Bounding an observable with 2-RDM conditions: one C–C π bond and two C–N π bonds of ethylene beside hydrogen cyanide, 3.40 Å apart

Ethylene beside hydrogen cyanide, stacked in parallel 3.40 Å apart (atoms 1 to 6 are the first one's). Its heavy atoms lie in the xy plane. Bond lengths in Å: C1–C2 1.32; C7–N 1.14. We keep 6 electrons in 6 localized RHF/cc-pVDZ orbitals, and freeze the other 24. Filled in the mean field: 1 = πz(C7–N), 2 = πy(C7–N), 3 = πy(C1–C2). Empty: 4 = πy*(C1–C2), 5 = πz*(C7–N), 6 = πy*(C7–N).

H = Σ h_pq E_pq + ½ Σ (pq|rs)(E_pq E_rs − δ_qr E_ps), where E_pq = a_p†a_q + b_p†b_q, and a and b annihilate up and down electrons. Our bounds are for this finite model, defined by these rounded integrals, with h_pq = h_qp, (pq|rs) = (qp|rs) = (rs|pq) and all others zero. All energies are in millihartree.
h11 = −2289, h22 = −2304, h33 = −1460, h44 = −1143, h55 = −1888, h66 = −1896, h15 = 102, h23 = 9, h24 = 2, h26 = 98, h34 = 2, h36 = 12, h46 = 9
(11|11) = 532, (11|22) = 489, (11|33) = 155, (11|44) = 151, (11|55) = 530, (11|66) = 491, (22|22) = 534, (22|33) = 162, (22|44) = 158, (22|55) = 493, (22|66) = 531, (33|33) = 451, (33|44) = 463, (33|55) = 154, (33|66) = 159, (44|44) = 503, (44|55) = 151, (44|66) = 155, (55|55) = 559, (55|66) = 515, (66|66) = 559
(12|12) = 22, (15|15) = 152, (16|16) = 15, (23|23) = 1, (25|25) = 15, (26|26) = 153, (34|34) = 134, (56|56) = 22
(11|15) = −37, (11|23) = 3, (11|24) = −1, (11|26) = −32, (11|34) = −1, (11|36) = −4, (11|46) = 1, (22|15) = −34, (22|23) = 3, (22|24) = −1, (22|26) = −38, (22|34) = −1, (22|36) = −5, (22|46) = 1, (33|26) = 1, (33|34) = 3, (33|36) = 5, (33|46) = 2, (44|23) = 1, (44|26) = 1, (44|34) = −4, (44|36) = 5, (44|46) = 2, (55|15) = −27, (55|23) = 4, (55|24) = −1, (55|26) = −24, (55|36) = −5, (55|46) = 2, (66|15) = −23, (66|23) = 4, (66|24) = −1, (66|26) = −25, (66|36) = −5, (66|46) = 2
(12|16) = −2, (12|25) = −2, (12|56) = 19, (15|23) = −2, (15|24) = 1, (15|26) = 122, (15|34) = 5, (15|36) = 2, (16|25) = 15, (16|56) = −1, (23|26) = −2, (24|26) = 1, (24|34) = 2, (25|56) = −1, (26|34) = 6, (26|36) = 3, (26|46) = −1, (34|36) = 1, (34|46) = 3

We want two-sided bounds on A = E43, the one-electron density matrix element between πy(C1–C2) and πy*(C1–C2), in the lowest singlet. Which conditions matter for it? The variational 2-RDM (two-electron reduced density matrix) lower bound, or bootstrap, is a semidefinite program. Its unknowns are the one- and two-body moments (expectation values), and it minimizes ⟨H⟩ under conditions that the true state meets. The moments that it finds, the minimizer, need not be those of any state. They can be taken real, and averaged over spin rotations and the changes of orbitals' signs that leave H unchanged. We start with the sum rules ⟨N⟩ = 6, ⟨E_pq N⟩ = 6⟨E_pq⟩ and ⟨S²⟩ = 0, and with ⟨O†O⟩ ≥ 0 for every O that removes two electrons (the P condition), adds two (Q) or moves one (G). To bound A, we minimize ⟨A⟩ or ⟨−A⟩ instead, with the ceiling ⟨H⟩ ≤ −7513.84, which is just above the energy of CI with a fixed number of electrons in each group of orbitals (2 in {1,5}, 2 in {2,6}, 2 in {3,4}). We build several such CI states with the help of the exact eigenvector, and pick one with a small error. At each step we try further conditions, going on to larger ones, up to a limit, if none gains much. We shortlist them by their results, and from that list keep the cheapest that narrows the range at least half as much as the best. Tables also give the gain in the energy bound.

For orbital 1, say, α1 = a1†a1, β1 = b1†b1, α1′ = 1 − α1, n1 = E11, m1 = 2 − n1, S1 is its spin, and z1, s1 and d1 project on zero, single and double occupation. A configuration lists the number of electrons in each orbital. We compare with a trial state, here the lowest singlet eigenvector, at −7514.502. Its main configurations, with their weights rounded down, are 222000 90.4%, 220200 3.4%, 112011 2.1%, 202002 1.7%, 022020 1.6%, 002022 0.15%. Numbers are computed in floating point unless they are called proved. Proved bounds are rounded outwards. Unproved energies and gains can be off by 1 in their last digit, as we round them so that they add up. Working uses the printed numbers, an expectation value given without working uses the unrounded moments, and a 0 may be a small number rounded.

The trial state has ⟨A⟩ = −0.0076. Adding λA to H, made Hermitian, would change its energy by λ⟨A⟩ − ½χλ² to second order, with χ = 1.31 per hartree. So actual states with a small extra energy g can shift ⟨A⟩ by about √(2χg). P, Q and G bound the energy by −7517.036, which is g = 3.196 below the ceiling, and that suggests a range of ±0.0915. Diagonalizing H + λA for all λ shows that actual singlet states within that g shift it by −0.0916 and +0.0919 at most.

Step 1. The range is −0.0992 to 0.0843, a width of 0.1835. We always look at the end that is further from the trial state's value. Here that is the upper end, the minimizer of ⟨−A⟩. We show a few of the moments, rounded, in units of 10⁻⁴. We mostly pick ones that differ a lot from the trial state's, or that A or a test below depends on.
moment | meaning | trial state | minimizer
m1n5 | holes in πz(C7–N) times electrons in πz*(C7–N) | 984 | 1081
m2n4 | holes in πy(C7–N) times electrons in πy*(C1–C2) | 48 | 474
n4n6 | electrons in πy*(C1–C2) times electrons in πy*(C7–N) | 47 | 481
E43 | an electron from πy(C1–C2) to πy*(C1–C2) | −76 | 843
E43m3 | an electron from πy(C1–C2) to πy*(C1–C2), times holes in πy(C1–C2) | 19 | −197
E51E62 | electrons from πz(C7–N) to πz*(C7–N) and from πy(C7–N) to πy*(C7–N) | −2863 | −3071
E62E15 | electrons from πy(C7–N) to πy*(C7–N) and from πz*(C7–N) to πz(C7–N) | 751 | 851
Against the trial state, the minimizer changes the terms of H that move no electrons by +5.48. Among the others, it saves most on moving two electrons from πz(C7–N) and πy(C7–N) to πz*(C7–N) and πy*(C7–N) (−5.05), then a pair from πy(C7–N) to πy*(C7–N) (−2.23), then a pair from πz(C7–N) to πz*(C7–N) (−2.23).
With K = n4 + n5 + n6 electrons excited, ⟨K(K − 1)⟩/⟨K⟩ would be 1 for double excitations alone. It is 1.16 in the trial state and 1.52 in the minimizer, whose excitations come in larger bunches.

In the first two steps we search separately for broken equations ⟨[H, E_pq]⟩ = 0, and may reserve a numbered test for one of them, even if other kinds of test promise more. To find the other numbered tests, we scan thousands of simple inequalities at the minimizer, and pick a few that it breaks, favouring short ones with a large estimated gain.

(1) An eigenstate's energy doesn't change to first order when πy*(C1–C2) is rotated into πy(C1–C2), so ⟨[H, E34]⟩ = 0. We write out the commutator's largest terms, with the moments as plain numbers, and add the others last.
⟨[H, E34]⟩ = ⟨−582 E43 + 280 E43m3 + 228 E43n4 + 7 E43² − 2 − 3.5 m3n4 + 5 n4 + …⟩ = −582(0.0843) + 280(−0.0197) + 228(−0.0197) + 7(−0.3636) − 2 − 3.5(0.1436) + 5(0.0747) + (−0.33) ≈ −64.07, which is impossible.

Erdahl's T1 condition is ⟨O†O + OO†⟩ ≥ 0 for any sum O of products of three annihilators. The three-body terms cancel.
(2) This tests the amplitude for moving two electrons from πy(C7–N) and πz*(C7–N) to πz(C7–N) and πy*(C7–N) with the T1 operators u = b1a5a6, v = a2a5b5 and w = a2a6b6, writing (u,v) for ⟨u†v + vu†⟩.
(u,u) = ⟨β1α5α6 + β1′α5′α6′⟩ = ⟨½ m1 − ¼ m1n5 − ¼ m1n6 + ¼ n5n6 − ⅓ S1·S5 − ⅓ S1·S6 + ⅓ S5·S6⟩ = ½(662) − ¼(1081) − ¼(305) + ¼(287) − ⅓(−155) − ⅓(61) + ⅓(−93) ≈ 57
(v,v) = ⟨α2α5β5 + α2′α5′β5′⟩ = ⟨½ m2 + d5 − ½ m2n5⟩ = ½(672) + 208 − ½(304) = 392
(w,w) = ⟨α2α6β6 + α2′α6′β6′⟩ = ⟨½ m2 + d6 − ½ m2n6⟩ = ½(672) + 214 − ½(1101) = −0.5, which is already impossible
(u,v) = ⟨−a6†b1†b5a2⟩ = ⟨−⅙ E12E65 − ⅓ E62E15⟩ = −⅙(−691) − ⅓(851) = −168.5
(u,w) = ⟨a2†b6†b1a5⟩ = ⟨⅙ E21E65 + ⅓ E61E25⟩ = ⅙(−79) + ⅓(−25) = −21.5
(v,w) = ⟨a6†b6†b5a5⟩ = ⟨½ E65²⟩ = ½(82) = 41
For O = 5u + 2v + 2w, (O,O) = 25(57) + 4(392) + 4(−0.5) + 20(−168.5) + 20(−21.5) + 8(41) = −481, which is impossible. The trial state gives 12.3.

(3) An odd number of electrons in πy(C7–N), πy(C1–C2) and πy*(C1–C2) leaves a net spin. With Y = m2 + m3 − n4 − 1 and T = S2 + S3 + S4, Y + 2Tz is odd, so its square is at least 1, and averaging over rotations gives 3Y² + 4T² ≥ 3.
⟨Y²⟩ = ⟨1 − m2 − m3 + 3 n4 + 2 z2 + 2 z3 + 2 d4 + 2 m2m3 − 2 m2n4 − 2 m3n4⟩ = 10000 − 672 − 748 + 3(747) + 2(216) + 2(345) + 2(345) + 2(454) − 2(474) − 2(1436) = 9721
⟨T²⟩ = ⟨¾ s2 + ¾ s3 + ¾ s4 + 2 S2·S3 + 2 S2·S4 + 2 S3·S4⟩ = ¾(240) + ¾(58) + ¾(57) + 2(1) + 2(−4) + 2(−43) ≈ 174
⟨3Y² + 4T² − 3⟩ = 3(9721) + 4(174) − 30000 = −141, which is impossible. The trial state gives 0.1.

T2 is like T1, but for products of a creator followed by two annihilators. T2′ extends T2 by letting each of its two squares add its own single annihilators, on any of the same orbitals, to O. Braces limit O to some orbitals. Three sets in braces give the orbitals for each of O's three factors. Doublet or quartet limits O to that spin. We can ask that a few orbitals have a positive reduced density matrix, with only the electron numbers and spins that the other orbitals can complete. Its higher moments are new unknowns, shared with any other condition on those orbitals. The Brillouin conditions are ⟨[H, E_pq]⟩ = 0, which holds in any eigenstate. The stability condition is ⟨[O†, [H, O]]⟩ ≥ 0 for every combination O of the E_pq, which keeps N and S and so can't lower the energy.
A condition's cost is its number of Lagrange multipliers: one for an equation or inequality, and r(r + 1)/2 for each spin block with r rows, which makes 2034 for P, Q and G.
To search for good orbitals for a type of condition, we estimate the gains of many choices for the end that we look at, solve with up to three of the most promising, and list the best for that end. Other candidates may just take the orbitals of a numbered test. In all we solve with 15 conditions, and list 9.
condition | cost | energy gain | least ⟨A⟩ | greatest ⟨A⟩ | width
(1) alone | 1 | 0.000 | −0.0126 | −0.0018 | 0.0108
Brillouin conditions | 15 | 0.000 | −0.0115 | −0.0033 | 0.0082
T1 on {1,2}{5,6}{5,6} | 39 | 0.519 | −0.0914 | 0.0765 | 0.1679
quartet T2 on {1,2,5} | 45 | 0.058 | −0.0984 | 0.0835 | 0.1819
T2′ on {1,6} | 81 | 0.000 | −0.0992 | 0.0843 | 0.1835
density matrix of {2,3,4} | 105 | 0.032 | −0.0988 | 0.0837 | 0.1825
quartet T2 on {1,2,5,6} | 300 | 0.657 | −0.0892 | 0.0743 | 0.1635
T2 on {1,2,5} | 423 | 0.112 | −0.0976 | 0.0827 | 0.1803
stability condition | 666 | 0.000 | −0.0992 | 0.0843 | 0.1835
The Brillouin conditions close 0% of the energy gap, but 96% of the range. We keep (1) alone.

Step 2. We look at the upper end, the minimizer of ⟨−A⟩.
moment | meaning | trial state | minimizer
m3n6 | holes in πy(C1–C2) times electrons in πy*(C7–N) | 48 | 867
n4n6 | electrons in πy*(C1–C2) times electrons in πy*(C7–N) | 47 | 863
E43 | an electron from πy(C1–C2) to πy*(C1–C2) | −76 | −18
E63 | an electron from πy(C1–C2) to πy*(C7–N) | −1 | −494
E51E62 | electrons from πz(C7–N) to πz*(C7–N) and from πy(C7–N) to πy*(C7–N) | −2863 | −3062
⟨K(K − 1)⟩/⟨K⟩ is 2.54, against 1.16 in the trial state.

(4) An eigenstate's energy doesn't change to first order when πy(C1–C2) is rotated into πy*(C7–N), so ⟨[H, E63]⟩ = 0.
⟨[H, E63]⟩ = ⟨515 E63 + 2 − 308 E63n4 + 361 E63n5 + 152 E32E62 + 3 E43² + 122 E51E32 + …⟩ = 515(−0.0494) + 2 − 308(−0.0037) + 361(0.0031) + 152(−0.0072) + 3(−0.3578) + 122(−0.0078) + (−1.6) ≈ −25.9, which is impossible.

(5) This tests the amplitude for moving a pair from πy(C1–C2) to πy*(C1–C2) with the T2 operators u = E64a3, v = E43a4 and w = E34a4.
(u,u) = ⟨n4 − ½ m3n4 + ½ m3n6 − ½ n4n6 − 2 S4·S6⟩ = 714 − ½(1404) + ½(867) − ½(863) − 2(18) = −22, which is already impossible
(v,v) = ⟨n4 − d4 − 2 S3·S4⟩ = 714 − 344 − 2(−12) = 394
(w,w) = ⟨1 − ½ m3 − n4 + d4 + ½ m3n4⟩ = 10000 − ½(725) − 714 + 344 + ½(1404) = 9969.5
(u,v) = ⟨−½ n4E64 − ½ E63E34⟩ = −½(36) − ½(−27) = −4.5
(u,w) = ⟨−E43E63⟩ = 361
(v,w) = ⟨½ E43²⟩ = ½(−3578) = −1789
For O = 9u − 4v − w, (O,O) = 81(−22) + 16(394) + 9969.5 − 72(−4.5) − 18(361) + 8(−1789) = −5994.5, which is impossible. The trial state gives 1171.

We solve with 13 conditions, and list 7.
condition | cost | energy gain | least ⟨A⟩ | greatest ⟨A⟩ | width
(5) alone | 1 | 0.000 | −0.0126 | −0.0018 | 0.0108
(4) alone | 1 | 0.000 | −0.0122 | −0.0024 | 0.0098
Brillouin conditions | 15 | 0.000 | −0.0115 | −0.0033 | 0.0082
T2 on {4,6}†{3,4}{3,4,6} | 157 | 0.023 | −0.0126 | −0.0020 | 0.0106
T1 on {1,2,5,6} | 220 | 0.659 | −0.0119 | −0.0024 | 0.0095
quartet T2 on {3,6}†{1,3,4,5,6}{2,3,4,5,6} | 465 | 0.261 | −0.0124 | −0.0022 | 0.0102
T1 on {2,3,6}{2,4,5}{3,4,5,6} | 721 | 0.128 | −0.0124 | −0.0023 | 0.0101
We keep the Brillouin conditions.

Step 3. We look at the upper end, the minimizer of ⟨−A⟩.
moment | meaning | trial state | minimizer
z1 | πz(C7–N) empty | 193 | 211
n4n6 | electrons in πy*(C1–C2) times electrons in πy*(C7–N) | 47 | 754
E43 | an electron from πy(C1–C2) to πy*(C1–C2) | −76 | −33
E51E62 | electrons from πz(C7–N) to πz*(C7–N) and from πy(C7–N) to πy*(C7–N) | −2863 | −3067
E62E15 | electrons from πy(C7–N) to πy*(C7–N) and from πz*(C7–N) to πz(C7–N) | 751 | 848
⟨K(K − 1)⟩/⟨K⟩ is 2.28, against 1.16 in the trial state.

(6) This tests the amplitude for moving two electrons from πy(C7–N) and πz*(C7–N) to πz(C7–N) and πy*(C7–N) with the T1 operators u = b1a5a6 and v = a2a5b5.
(u,u) = ⟨β1α5α6 + β1′α5′α6′⟩ = ⟨½ m1 − ¼ m1n5 − ¼ m1n6 + ¼ n5n6 − ⅓ S1·S5 − ⅓ S1·S6 + ⅓ S5·S6⟩ = ½(659) − ¼(1078) − ¼(320) + ¼(309) − ⅓(−155) − ⅓(61) + ⅓(−90) ≈ 59
(v,v) = ⟨α2α5β5 + α2′α5′β5′⟩ = ⟨½ m2 + d5 − ½ m2n5⟩ = ½(670) + 207 − ½(307) = 388.5
(u,v) = ⟨−a6†b1†b5a2⟩ = ⟨−⅙ E12E65 − ⅓ E62E15⟩ = −⅙(−679) − ⅓(848) = −169.5
For O = 2u + v, (O,O) = 4(59) + 388.5 + 4(−169.5) = −53.5, which is impossible. The trial state gives 7.9.

(7) W = 3 S1·S5 − 5 S1·S6 vanishes unless πz(C7–N) has an unpaired electron. If only orbital 5 has one too, W ≥ −9/4, and if only 6 has, W ≥ −5/4. If both have, W is −½ in the quartet and −3 or 4 in the doublets. So W ≥ −3 s1.
⟨3 s1 + 3 S1·S5 − 5 S1·S6⟩ = 3(237) + 3(−155) − 5(61) = −59, which is impossible. The trial state gives 0.4.

We solve with 15 conditions, and list 8.
condition | cost | energy gain | least ⟨A⟩ | greatest ⟨A⟩ | width
(6) alone | 1 | 0.106 | −0.0114 | −0.0034 | 0.0080
T1 on {5}{1,2}{5,6} | 24 | 0.395 | −0.0111 | −0.0037 | 0.0074
density matrix of {1,5,6} | 105 | 0.155 | −0.0114 | −0.0034 | 0.0080
(7) for every choice of orbitals | 120 | 0.030 | −0.0115 | −0.0033 | 0.0082
T2 on {3,4,6}†{3,4}{1,3,4} | 345 | 0.023 | −0.0115 | −0.0034 | 0.0081
density matrix of {1,2,5,6} | 860 | 2.169 | −0.0098 | −0.0051 | 0.0047
T1 on {1,2,4,5,6} | 875 | 0.689 | −0.0108 | −0.0041 | 0.0067
quartet T2 on {2,3,4}†{1,3,4,5,6}{2,3,4,5,6} | 1035 | 0.291 | −0.0113 | −0.0037 | 0.0076
We keep the density matrix of {1,2,5,6}.

For comparison, we add whole conditions to P, Q and G in place of ours.
condition | cost | energy gap | width | width with the Brillouin conditions too
all of T1 | 2695 | 1.809 | 0.1613 | 0.0064
all of T2′ | 30201 | 0.725 | 0.1207 | 0.0037

For the conditions that we kept, the Lagrange multipliers write A and −A as constants plus terms with nonnegative expectation values (sum-of-squares certificates, too long to print). Rounding them and the trial state, checking in exact arithmetic and rounding the result outwards proves −0.0098 ≤ ⟨A⟩ ≤ −0.0051.